Moment hierarchy for the transverse-field Ising ferromagnet on the square-hexagon-dodecagon lattice with the diameters of its hexagons, J = (−1, −1, −1, −1), h = 3

Spins 1/2 with Pauli matrices X, Y, Z sit on the infinite square-hexagon-dodecagon lattice with the diameters of its hexagons. Its 2D cell has twelve sites (A1 to A12), and A8(0,1) is A8 shifted by (0,1) cells. Each cell's 24 bonds form four symmetry classes:
class 1, J₁ = −1: A1–A12, A2–A7, A3–A11, A4–A5, A6–A10, A8–A9 (making dimers)
class 2, J₂ = −1: A1–A8(0,1), A2–A4, A3–A6(1,0), A5–A7, A9–A12(0,−1), A10–A11(−1,0) (making dimers)
class 3, J₃ = −1: A1–A2, A3–A7, A4–A10, A5–A9, A6–A8, A11–A12 (making dimers)
class 4, J₄ = −1: A1–A3, A2–A11, A4–A8, A5–A6, A7–A12, A9–A10 (diameters, making dimers)
H = Σ J ZᵢZⱼ − h Σ Xᵢ counts each bond once, with h = 3. Bound the ground-state energy per site, e.

Bounds and proved ranges are rounded outwards (lower ends down, upper ends up), and a tiny safety margin can shift even round values. Gaps and percentages come from the printed numbers.

Let z₁, z₂, z₃, z₄ be the means of ⟨ZZ⟩ over each class and x that of ⟨X⟩ over the sites. Then e = −0.5 z₁ − 0.5 z₂ − 0.5 z₃ − 0.5 z₄ − 3x. Squares give a first bound. Products are symmetrized, so that anticommuting strings cancel, and a string outside H is bounded by ±1.
Call A1 site 0 and A12, A8(0,1), A2, A3 sites 1 to 4, with T₁ = Z₀Z₁, T₂ = Z₀Z₂, T₃ = Z₀Z₃, T₄ = Z₀Z₄ and T₅ = X₀. For V = −1.2 + 0.17 T₁ + 0.17 T₂ + 0.17 T₃ + 0.17 T₄ + T₅,
  0 ≤ V² = 1.44 − 0.408 T₁ − 0.408 T₂ − 0.408 T₃ − 0.408 T₄ − 2.4 T₅ + 0.0289 T₁² + 0.0578 T₁T₂ + 0.0578 T₁T₃ + 0.0578 T₁T₄ + 0.34 T₁T₅ + 0.0289 T₂² + 0.0578 T₂T₃ + 0.0578 T₂T₄ + 0.34 T₂T₅ + 0.0289 T₃² + 0.0578 T₃T₄ + 0.34 T₃T₅ + 0.0289 T₄² + 0.34 T₄T₅ + T₅².
On average T₁ = z₁, T₂ = z₂, T₃ = z₃, T₄ = z₄, T₅ = x, T₁² = 1, T₁T₂ ≤ 1, T₁T₃ ≤ 1, T₁T₄ ≤ 1, T₁T₅ = 0, T₂² = 1, T₂T₃ ≤ 1, T₂T₄ ≤ 1, T₂T₅ = 0, T₃² = 1, T₃T₄ ≤ 1, T₃T₅ = 0, T₄² = 1, T₄T₅ = 0 and T₅² = 1, so −0.408 z₁ − 0.408 z₂ − 0.408 z₃ − 0.408 z₄ − 2.4 x ≥ −2.9024.
Multiplying by 1.225 gives e ≥ −3.55544 + R, with the remainder R = −0.0002 z₁ − 0.0002 z₂ − 0.0002 z₃ − 0.0002 z₄ − 0.06 x. Since z₁ ≤ 1, z₂ ≤ 1, z₃ ≤ 1, z₄ ≤ 1 and x ≤ 1, R ≥ −0.0608. So e ≥ −3.6163.

Any state bounds e from above. These repeat a unit along the given cell vectors, perhaps with commuting or disjoint gates on top, so that interval arithmetic can evaluate them on the infinite lattice.
optimized unit | repeated by | e ≤
twelve unentangled spins | (1,0) (0,1) | −3.125 + 10⁻⁶
twelve spins with 24 commuting gates exp(−iθSᶻSᶻ), one a bond, in local axes | (1,0) (0,1) | −3.1802
one 12-site cluster | (1,0) (0,1) | −3.1792
two 12-site clusters joined by four 4-site gates | (1,0) (1,−2) | −3.1965

The matrix ⟨P†Q⟩ over any list of operators is positive semidefinite in every state. A ground state averaged over symmetries keeps its energy, so entries can be equated under translations and 12 point operations, and many vanish or coincide by spin symmetries and time reversal. Optimizing over the remaining entries, or moments, is a semidefinite program, whose dual certificate is verified in interval arithmetic. The list is centred on A1, with 1 included, and reach is the sum of an operator's sites' distances from the centre, in bonds. For example, with A1, A12, A8(0,1), A2 as sites 0 to 3, the matrix's real part includes
P \ Q | Z₀ | Z₁ | Z₂ | Z₃ | iY₀
Z₀ | 1 | z₁ | z₂ | z₃ | x
Z₁ | z₁ | 1 | ⟨Z₁Z₂⟩ | ⟨Z₁Z₃⟩ | 0
Z₂ | z₂ | ⟨Z₁Z₂⟩ | 1 | ⟨Z₂Z₃⟩ | 0
Z₃ | z₃ | ⟨Z₁Z₃⟩ | ⟨Z₂Z₃⟩ | 1 | 0
iY₀ | x | 0 | 0 | 0 | 1

rung | operators added (how many) | moments | e ≥ | relative gap to −3.1965 | uncertified z₁, z₂, z₃, z₄, x | seconds
1 | X, Y, Z to reach 1 (15); H's own bond strings to reach 1 (4) | 37 | −3.3287 | 4.1% | 0.44, 0.44, 0.44, 0.44, 0.82 | <0.1
2 | X, Y, Z to reach 2 (36) | 98 | −3.2559 | 1.9% | 0.41, 0.40, 0.41, 0.41, 0.82 | <0.1
3 | other Pauli strings on bonds to reach 1 (32) | 224 | −3.2377 | 1.3% | 0.37, 0.36, 0.37, 0.37, 0.84 | <0.1
4 | products of spins two steps apart to reach 2 (117) | 1086 | −3.2299 | 1.0% | 0.35, 0.34, 0.34, 0.34, 0.85 | 0.9
5 | three-spin products to reach 2 (162) | 1147 | −3.2281 | 0.99% | 0.34, 0.33, 0.34, 0.34, 0.85 | 1
6 | X, Y, Z to reach 3 (66); H's own bond strings to reach 5 (32) | 4366 | −3.2168 | 0.64% | 0.34, 0.31, 0.33, 0.33, 0.85 | 26
Three-spin products live on connected triples.

Starting from rung 5's −3.2281, each group of operators is either dropped or extended by one shell, and the extensions' gains were used to choose rung 6:
operators | e ≥ if dropped | next reach (how many) | moments | e ≥ if extended
X, Y, Z | −3.2284 | 3 (66) | 2995 | −3.2170
H's own bond strings | −3.2281 | 3 (16) | 1587 | −3.2274
other Pauli strings on bonds | −3.2286 | not run | – | –
products of spins two steps apart | −3.2312 | not run | – | –
three-spin products | −3.2299 | not run | – | –
Dropping products of spins two steps apart costs most, 0.0031 or 9.8% of that rung's gap. Of the extensions that were run, that of X, Y, Z gains most, 0.0111 or 35% of that rung's gap. Adding other Pauli strings on bonds gained 0.0182 at first, but only 0.0005 of that is lost by dropping them now.

Rung 6 raises the −3.6163 worked out above to −3.2168, with a separate certificate that isn't printed. So −3.2168 ≤ e ≤ −3.1965, which is 0.0715 to 0.0918 below the unentangled state's −3.125. Quantum Monte Carlo on 768 sites at temperature 1/10 gives an uncertified −3.2039 ± 0.0007, 64% of the way from the lower bound to the upper. Minimizing and maximizing a mean under rung 5 and e ≤ −3.1965 bounds it too.
symmetry-averaged mean | rung 6, uncertified | best trial state | proved range
z₁ | 0.335 | 0.312 | 0.145 to 0.530
z₂ | 0.314 | 0.272 | 0.122 to 0.526
z₃ | 0.330 | 0.302 | not run
z₄ | 0.330 | 0.302 | not run
x | 0.854 | 0.868 | 0.723 to 0.947
ZZ on A1–A9(0,1) (2 steps) | 0.252 | not run | 0.042 to 0.493
ZZ on A1–A7 (2 steps) | 0.276 | not run | 0.091 to 0.490
ZZ on A1–A5 (3 steps) | 0.223 | not run | 0.006 to 0.490
ZZ on A1–A10(1,0) (3 steps) | 0.223 | not run | not run
ZZ on A1–A9 (4 steps) | 0.217 | not run | not run

At other values of h, rung 5 and a state with commuting gates, its repeating unit and angles chosen afresh for each row, give these bounds, beside some of the rung's uncertified means:
h | e ≥ | e ≤ | relative gap | x | ZZ on A1–A9(0,1)
0 | −2.0001 | −1.9999 | 0.010% | 0.00 | 1.00
1 | −2.1262 | −2.1256 | 0.028% | 0.25 | 0.94
2 | −2.5211 | −2.5104 | 0.43% | 0.55 | 0.70
4 | −4.1432 | −4.1204 | 0.55% | 0.95 | 0.09
5 | −5.1080 | −5.0976 | 0.20% | 0.97 | 0.04
7 | −7.0740 | −7.0705 | 0.050% | 0.99 | 0.02